Nucleation of superconductivity at a surface in a stepped magnetic field

The linearized Ginzburg–Landau operator H = −∂²/∂x² + (−i∂/∂y − A(x))² acts in the continuum half-plane, with ∂ψ/∂x = ½ψ at x = 0. The field B = A′ is 0 for 0 < x < 1, 0.5 for 1 < x < 2 and 1 for x > 2, and A(0) = 0. Enclose E, the bottom of the spectrum.

Bounds are rounded outwards (lower ones down, upper ones up), and the least values of G and the parabolas' minima are rounded down. Gaps come from the printed numbers.

Here A = 0, ½x − 0.5 and x − 1.5 in turn. For ψ = e^(iky)f(x), the potential for f is (A − k)², with lowest level E(k).

From above, take f = 21 + 8x − 4x² on 0 < x < 3.5, and 0 elsewhere.
x | ∫f² | ∫f′² | ∫Af² | ∫A²f²
0 to 1 | 8423/15 | 64/3 | 0 | 0
1 to 2 | 8423/15 | 64/3 | 1591/12 | 3583/84
2 to 3.5 | 1359/5 | 312 | 9999/40 | 71541/280
The best k is ⟨A⟩ ≈ 0.2743, with energy 0.2543 + 0.2138 − 0.0752 + 0.1581 (the last from the boundary), so E ≤ 0.551.

At k = 0.2, for any continuous F, expanding ∫(f′ + Ff)² ≥ 0 bounds E(k) by the least of G = F′ − F² + (A − 0.2)².
x | F | G | least
0 to 0.25 | −0.5 + 0.64x | 0.43 + 0.64x − 0.4096x² | 0.430
0.25 to 0.5 | −0.47 + 0.52x | 0.3391 + 0.4888x − 0.2704x² | 0.444
0.5 to 0.75 | −0.43 + 0.44x | 0.2951 + 0.3784x − 0.1936x² | 0.435
0.75 to 1 | −0.4 + 0.4x | 0.28 + 0.32x − 0.16x² | 0.430
1 to 1.25 | −0.44 + 0.44x | 0.7364 − 0.3128x + 0.0564x² | 0.433
1.25 to 1.5 | −0.54 + 0.52x | 0.7184 − 0.1384x − 0.0204x² | 0.464
1.5 to 1.75 | −0.6 + 0.56x | 0.69 − 0.028x − 0.0636x² | 0.446
1.75 to 2 | −0.74 + 0.64x | 0.5824 + 0.2472x − 0.1596x² | 0.438
2 to 2.25 | −0.74 + 0.64x | 2.9824 − 2.4528x + 0.5904x² | 0.434
2.25 to 2.5 | −0.74 + 0.64x | 2.9824 − 2.4528x + 0.5904x² | 0.452
above 2.5 | −1.39 + 0.9x | 1.8579 − 0.898x + 0.19x² | 0.800
The boundary term has the right sign, as F(0) = −0.5 ≥ −0.5, so E(0.2) ≥ 0.430, against an uncertified estimate of 0.491.

Outside −2.5 ≤ k ≤ 3, |A − k| ≥ 2.5 for 0 ≤ x ≤ 2. Any zero of A − k then has 2.5 magnetic lengths of uniform field on each side. Cut out with Neumann ends, that oscillator starts above 0.98|B|, and the potential is higher everywhere else, so E(k) ≥ 0.98. In between, E(k) − k² is a minimum of functions linear in k, so it's concave and lies above its chords. Fine step potentials bound E(k) at each node:
k | E(k) ≥ | parabola below E back to the last node (rounded) | its minimum
−2.5 | 7.250 | – | –
−0.3 | 0.722 | k² − 0.1673k + 0.5818 | 0.722 at −0.3
0.2 | 0.491 | k² − 0.3620k + 0.5234 | 0.490 at 0.18
0.26 | 0.490 | k² − 0.4767k + 0.5463 | 0.489 at 0.238
0.4 | 0.506 | k² − 0.5457k + 0.5643 | 0.489 at 0.27
1 | 0.769 | k² − 0.9617k + 0.7307 | 0.499 at 0.48
1.9 | 0.984 | k² − 2.6611k + 2.4301 | 0.659 at 1.33
3 | 0.999 | k² − 4.8864k + 6.6581 | 0.688 at 2.44
The weakest stretch, 0.2 to 0.26, gives E ≥ 0.489.

Finite elements at k = 0.242 give E ≤ 0.489844. Adding nodes where the bound is weakest, with each E(k) bounded to five places:
nodes | weakest k | lower | gap/max abs(B) | seconds
2 | 0.82 | −3.8 | 4.3 | 0.4
4 | 0.18 | 0.08 | 0.41 | 0.8
7 | 0.26 | 0.4874 | 0.0024 | 1
9 | 0.24 | 0.489800 | 4.4e-5 | 2
With 9 nodes, the parabolas stay above the unrounded upper bound outside [0.2, 0.26], so any minimizing k lies there.

At k = 0.242, ⟨x⟩ ≈ 1.22, ⟨(A − k)²⟩ ≈ 0.127 and E″ ≈ 1.4, and the regions hold 0.42517, 0.41715 and 0.15768 of the state (uncertified). The band dips at least 0.510 below the bulk Landau level 1.